Contact wells on a network of wires

(a) A network has the vertices A, B, C, D, wires of lengths AB = 1, BC = 1 and AD = 1, and two infinite leads at B and one infinite lead at D. A continuous ψ on it has the energy ∫ψ′² − Σgᵢψ(i)², with g = (3, 1, 3/2, 3/2) at the vertices. Enclose the lowest energy E₀.
(b) As in (a), with g = (3, 3, 3/2, 3/2).

Bounds are rounded outwards (lower ones down, upper ones up). Gaps and percentages come from the rounded numbers as printed.

(a) At fixed values v on the wells, the least ∫(ψ′² + κ²ψ²) is κv·Mv. A stretch of length L adds coth κL to M's diagonal at both ends and −1/sinh κL between them, and a half-line adds 1. So E₀ ≥ −κ² exactly when κM − diag g ≥ 0, and as no off-diagonal entry is positive it is enough that κ(Mv)ᵢ ≥ gᵢvᵢ for one positive v. Rational e^κ makes M rational.

κ = ln 8 gives (coth, 1/sinh) = (65/63, 16/63) for L = 1. With v = (1, 1, 1, 1),
  (14/9) ln 8 ≥ 3, as (Mv)₁ = 130/63 − 16/63 − 16/63 = 14/9
  (32/9) ln 8 ≥ 1, as (Mv)₂ = −16/63 + 256/63 − 16/63 = 32/9
  (7/9) ln 8 ≥ 3/2, as (Mv)₃ = −16/63 + 65/63 = 7/9
  (16/9) ln 8 ≥ 3/2, as (Mv)₄ = −16/63 + 128/63 = 16/9
so E₀ ≥ −ln²8 > −4.33.

κ = ln 5 gives (coth, 1/sinh) = (13/12, 5/12) for L = 1. With v = (7, 2, 7, 3),
  (157/12) ln 5 ≥ 21, as (Mv)₁ = 91/6 − 5/6 − 5/4 = 157/12
  (5/2) ln 5 ≥ 2, as (Mv)₂ = −35/12 + 25/3 − 35/12 = 5/2
  (27/4) ln 5 ≥ 21/2, as (Mv)₃ = −5/6 + 91/12 = 27/4
  (10/3) ln 5 ≥ 9/2, as (Mv)₄ = −35/12 + 25/4 = 10/3
so E₀ ≥ −ln²5 > −2.60.

κ = ln(9/2) gives (coth, 1/sinh) = (85/77, 36/77) for L = 1. Then v = (3, 1, 2, 1) has Mv = (438/77, 144/77, 134/77, 54/77), and κv·Mv = (1314/77 + 144/77 + 268/77 + 54/77) ln(9/2) < 27 + 1 + 6 + 3/2 = Σgv². So E₀ ≤ −ln²(9/2) < −2.26.

So −2.60 ≤ E₀ ≤ −2.26, a gap of 14% of |E₀|. Numerically (uncertified) E₀ ≈ −2.438. On the same scale the lower bounds −4.33 and −2.60 miss it by 78% and 6.6%, and the upper by 7.3%.

(b) κ = ln 8 gives (coth, 1/sinh) = (65/63, 16/63) for L = 1. With v = (1, 1, 1, 1),
  (14/9) ln 8 ≥ 3, as (Mv)₁ = 130/63 − 16/63 − 16/63 = 14/9
  (32/9) ln 8 ≥ 3, as (Mv)₂ = −16/63 + 256/63 − 16/63 = 32/9
  (7/9) ln 8 ≥ 3/2, as (Mv)₃ = −16/63 + 65/63 = 7/9
  (16/9) ln 8 ≥ 3/2, as (Mv)₄ = −16/63 + 128/63 = 16/9
so E₀ ≥ −ln²8 > −4.33.

κ = ln(11/2) gives (coth, 1/sinh) = (125/117, 44/117) for L = 1. With v = (2, 1, 2, 1),
  (412/117) ln(11/2) ≥ 6, as (Mv)₁ = 500/117 − 44/117 − 44/117 = 412/117
  (308/117) ln(11/2) ≥ 3, as (Mv)₂ = −88/117 + 484/117 − 88/117 = 308/117
  (206/117) ln(11/2) ≥ 3, as (Mv)₃ = −44/117 + 250/117 = 206/117
  (154/117) ln(11/2) ≥ 3/2, as (Mv)₄ = −88/117 + 242/117 = 154/117
so E₀ ≥ −ln²(11/2) > −2.91.

κ = ln(9/2) gives (coth, 1/sinh) = (85/77, 36/77) for L = 1. Then v = (2, 1, 1, 1) has Mv = (268/77, 216/77, 7/11, 90/77), and κv·Mv = (536/77 + 216/77 + 7/11 + 90/77) ln(9/2) < 12 + 3 + 3/2 + 3/2 = Σgv². So E₀ ≤ −ln²(9/2) < −2.26.

So −2.91 ≤ E₀ ≤ −2.26, a gap of 25% of |E₀|. Numerically (uncertified) E₀ ≈ −2.588. On the same scale the lower bounds −4.33 and −2.91 miss it by 67% and 12%, and the upper by 13%.